Heat-bath dynamics of an Ising chain with second-neighbour coupling

Each site of an infinite chain has a spin + or −. A configuration's weight has a factor 1/3 for each pair of equal neighbours, 1/2 for each equal pair at distance 2 and 2 for each + spin. At rate 1 each site is redrawn given all the others. Bound the generator's gap Δ in equilibrium.

All bounds are rounded outwards (lower ones down, upper ones up), and net rates are rounded down. The percentage width comes from the printed bounds, as does the percentage after “at least”, which is rounded down.

Minus the generator is H = Σhᵢ, with projectors hᵢ = 1 − (conditional average over site i). In each context, with a dot for that site, the odds of +:− are
1:18 in ++·++
2:9 in ++·+− −+·++
1:2 in ++·−+ +−·++
2:1 in ++·−− +−·+− −+·−+ −−·++
9:2 in +−·−+
18:1 in +−·−− −−·−+
8:9 in −+·+−
8:1 in −+·−− −−·+−
72:1 in −−·−−

Path coupling gives Δ ≥ κ if a one-site difference between two copies always heals faster, by κ, than it spreads. It spreads to a neighbour at the difference of that neighbour's two flip rates. The worst contexts, one for each net rate:
context | healing rate | spreading rates at offsets −2,−1,1,2 | net
+++−·−++− | 1 | 1/3, 16/33, 16/33, 2/9 | −52/99
−+−+·+−+− | 1 | 54/187, 16/33, 16/33, 54/187 | −307/561
++−−·++−+ | 1 | 1/3, 16/33, 64/153, 1/3 | −0.570
++−−·+++− | 1 | 1/3, 16/33, 16/33, 54/187 | −332/561
+++−·−+++ | 1 | 1/3, 16/33, 16/33, 1/3 | −7/11
So it fails.

H² is H plus anticommutators, and only nearby ones can be negative. They obey {hᵢ,hⱼ} ≥ −c(hᵢ + hⱼ), with c the largest canonical correlation below 1 between the two sites, given the rest. The leading cases at each distance, one for each nonzero value:
context | joint weights | c²
++··++ | [[1,18], [18,36]] | 288²/(19·54·19·54) = 256/3249
++··+− | [[2,9], [36,18]] | 288²/(11·54·38·27) = 256/1881
++··−+ | [[2,4], [9,2]] | 32²/(6·11·11·6) = 256/1089
+−··+− | [[8,9], [16,2]] | 128²/(17·18·24·11) = 1024/5049
+−··−− | [[144,18], [72,1]] | 1152²/(162·73·216·19) = 1024/37449
−+··−− | [[16,8], [18,1]] | 128²/(24·19·34·9) = 1024/8721
−−··−− | [[576,72], [72,1]] | 4608²/(648·73·648·73) = 4096/431649
++·+·−+ | [[1,2], [18,9]] | 27²/(3·27·19·11) = 9/209
++·−·++ | [[1,2], [2,1]] | 3²/(3·3·3·3) = 1/9
++·−·+− | [[4,2], [8,1]] | 12²/(6·9·12·3) = 2/27
+−·+·+− | [[4,18], [8,9]] | 108²/(22·17·12·27) = 18/187
−+·+·+− | [[16,72], [72,81]] | 3888²/(88·153·88·153) = 0.0834
−+·+·−− | [[16,8], [72,9]] | 432²/(24·81·88·17) = 12/187
−+·−·+− | [[16,8], [8,1]] | 48²/(24·9·24·9) = 4/81
So c ≤ 16/33 and 1/3 at distances 1 and 2: H² ≥ (1 − 2Σc)H has coefficient −7/11 and fails.

The transfer matrix on ++, +−, −+, −− is [[2,6,0,0], [0,0,6,2], [4,3,0,0], [0,0,12,1]]/6. From 36x⁴ − 18x³ − 16x² − 27x − 9 = 0 its top eigenvalue is 1.346, with left vector (1, 1.307, 1.519, 0.3693) and right (1, 1.013, 0.8714, 1.477). Unrounded, these give P(+++) = 0.05904, P(++−) = 0.17941, P(+−+) = 0.20172, P(+−−) = 0.11400, P(−++) = 0.17941, P(−+−) = 0.13631, P(−−+) = 0.11400, P(−−−) = 0.01611.

Upper bounds. A test function Σₓe^(ikx)uₓ gives Δ ≤ f/S, its Dirichlet form over its variance, per site. Below, [w] is 1 where the string w occurs and 0 elsewhere. For u = spin at k = 2π/3, f sums probability × rate × |change|² over one direction of each move that contributes: ++(−→+)++ 0.065141 × 1/19 × 4; ++(−→+)+− 0.049490 × 2/11 × 4; ++(−→+)−+ 0.056762 × 1/3 × 4; ++(−→+)−− 0.0080196 × 2/3 × 4; −+(−→+)++ 0.049490 × 2/11 × 4; −+(−→+)+− 0.037600 × 8/17 × 4; −+(−→+)−+ 0.043125 × 2/3 × 4; −+(−→+)−− 0.0060928 × 8/9 × 4; +−(−→+)++ 0.056762 × 1/3 × 4; +−(−→+)+− 0.043125 × 2/3 × 4; +−(−→+)−+ 0.012365 × 9/11 × 4; +−(−→+)−− 0.0017470 × 18/19 × 4; −−(−→+)++ 0.0080196 × 2/3 × 4; −−(−→+)+− 0.0060928 × 8/9 × 4; −−(−→+)−+ 0.0017470 × 18/19 × 4; −−(−→+)−− 0.00024683 × 72/73 × 4. S is the Fourier sum of the covariances at all distances, and both come from unrounded values. The best few distinct bounds from each length of string, with k the best multiple of π/2 or π/3 for each u:
u | mean | covariance at distance 0, 1, … | k | S | f | Δ ≤
spin | 0.108 | 0.988, −0.275, −0.185 | 2π/3 | 1.814 | 0.6786 | 0.375
[++] | 0.238 | 0.182, 0.00218, −0.0422 | 2π/3 | 0.2414 | 0.1560 | 0.647
[+−] | 0.316 | 0.216, −0.0997, −0.0126 | 2π/3 | 0.4106 | 0.2281 | 0.556
[++−] | 0.179 | 0.147, −0.0322, −0.0322 | 2π/3 | 0.249 | 0.189 | 0.760
[+−+] | 0.202 | 0.161, −0.0407, 0.0150 | 2π/3 | 0.236 | 0.148 | 0.628
[−++−] | 0.135 | 0.117, −0.0182, −0.0182, 0.0187 | 2π/3 | 0.2007 | 0.1274 | 0.635
Optimizing u on 3, 4, 5, 7, 9 sites (4, 8, 16, 64, 256 parameters, 0.7 s) gives Δ ≤ 0.3632, 0.3612, 0.3606, 0.3605, 0.3605 at k = 5π/8.

Lower bounds. Let εₘ be the least nonzero level of m consecutive terms with the worst fixed boundary. Terms more than 2 apart commute, so their products are ≥ 0, and ‖h‖ ≤ 1. Squaring the block and adding its translates, as Knabe did, then gives Δ ≥ (mεₘ − 2²)/(m − 2), which no length below makes positive. A semidefinite program also finds a γ for which H² − γH splits into positive m-term pieces and positive distant products, so Δ ≥ γ.
m | largest matrix | εₘ ≥ | that boundary | unknowns in the program | γ | seconds
3 | 8 | 0.5003 | ++…++ | 96 | 0.310 | 0.09
4 | 16 | 0.4785 | −+…+− | 448 | 0.348 | 0.2
5 | 32 | 0.4276 | −+…+− | 1920 | 0.3553 | 3
6 | 64 | 0.4330 | −+…−− | – | not run | 0.05
7 | 128 | 0.4159 | −+…+− | – | not run | 0.1
8 | 256 | 0.4015 | −+…+− | – | not run | 0.7

So 0.3553 ≤ Δ ≤ 0.3605, a width of 1.4% of the upper bound. The level ε₈ exceeds Δ by at least 11%.